Barta's bound for the XY model on a 9-site fragment of the square lattice

For 9 spins 1/2, H = Σ (SᵢˣSⱼˣ + SᵢʸSⱼʸ) over 11 bonds: 1–2, 1–3, 2–4, 3–4, 3–5, 4–6, 5–6, 6–7, 6–8, 7–9, 8–9. Bound the lowest energy E with total Sᶻ = 1/2, and the step from E to the lowest energy with Sᶻ = 3/2.

Bounds are rounded outwards (lower ones down, upper ones up) unless marked “about”, and the stars' minima are rounded down. Errors and the step's range come from the printed bounds.

Rotating the sublattice {2,3,6,9} by π about z (Marshall) makes every exchange element −1/2, so E ≥ min Hψ/ψ for any ψ > 0 on the 126 configurations with 4 spins down. If a counts antiparallel bonds, ψ = 1 has Hψ/ψ = −0.5a. As a is at most 11 and averages 11×2×4×5/(9×8) = 55/9, −5.5 ≤ E ≤ −3.055.

Take ψ = tᵃ with t = 1.15. Exchanging an antiparallel bond's spins adds −½t^(the change in a) to the diagonal energy. The worst configuration at each a:
a | configurations | down spins of the worst | Hψ/ψ
11 | 1 | {2,3,6,9} | −½(3t⁻² + 3t⁻³ + 4t⁻⁴ + t⁻⁵) ≥ −3.513
9 | 10 | {1,4,6,9} | −½(2 + 2t⁻¹ + 5t⁻²) ≥ −3.760
8 | 7 | {3,4,7,8} | −½(3t + t⁻¹ + 4t⁻²) ≥ −3.673
7 | 28 | {1,4,6,7} | −½(3t² + 1 + 2t⁻¹ + t⁻²) ≥ −3.732
6 | 36 | {3,4,7,9} | −½(2t² + 4t) ≥ −3.623
5 | 30 | {2,4,6,7} | −½(t⁴ + 4t²) ≥ −3.520
4 | 11 | {1,2,7,9} | −½(t⁴ + 2t³ + t²) ≥ −3.057
3 | 1 | {1,2,3,5} | −½(t⁴ + t² + t) ≥ −2.111
2 | 2 | {1,2,3,4} | −½(t⁵ + t³) ≥ −1.767
So E ≥ −3.760. Raising t worsens the row a = 7, and lowering it a = 9. Numerically, those values of a hold 27% and 22% of the true state's weight.

For comparison, a star of d bonds with Sᶻ = m has its lowest level at −Δ/4 − ½√((d+1)²/4 + (Δ² − 1)m²) if |m| ≤ (d − 1)/2, where Δ = 0 is the zz coupling. Its polarized states, at Δd/4, lie higher. H is the sum of the stars of 2, 3 and 4 bonds around {2,3,6,9}, with the minima −½√(1.5² − 1×0.5²), −4/4 and −½√(2.5² − 1×0.5²), so E ≥ −2×0.708 − 1 − 1.225 = −3.641.

The eigenvector certifies −3.37220 ≤ E ≤ −3.37219. Barta's and Rayleigh's bounds, each optimized, with parameters counted after symmetry and errors relative to that upper end:
  tᵃ (1 parameter): −3.742 (11%) and −3.282 (2.7%)
  a factor per bond and site (16 parameters): −3.564 (5.7%) and −3.313 (1.8%)
  + pairs at distance 2 (26 parameters): −3.420 (1.4%) and −3.3708 (0.041%)
  + all pairs (28 parameters): −3.417 (1.3%) and −3.3708 (0.041%)
Rayleigh's best t is about 1.204, and at its unrounded value Barta's bound is about −3.9.

With 3 spins down, such functions give [−3.02, −2.98544]. So by them alone the step lies between −3.02 + 3.3708 = 0.3508 and −2.98544 + 3.417 = 0.43156. That sector's eigenvector certifies [−2.98633, −2.98632], and the two eigenvectors narrow the difference to [0.38586, 0.38588].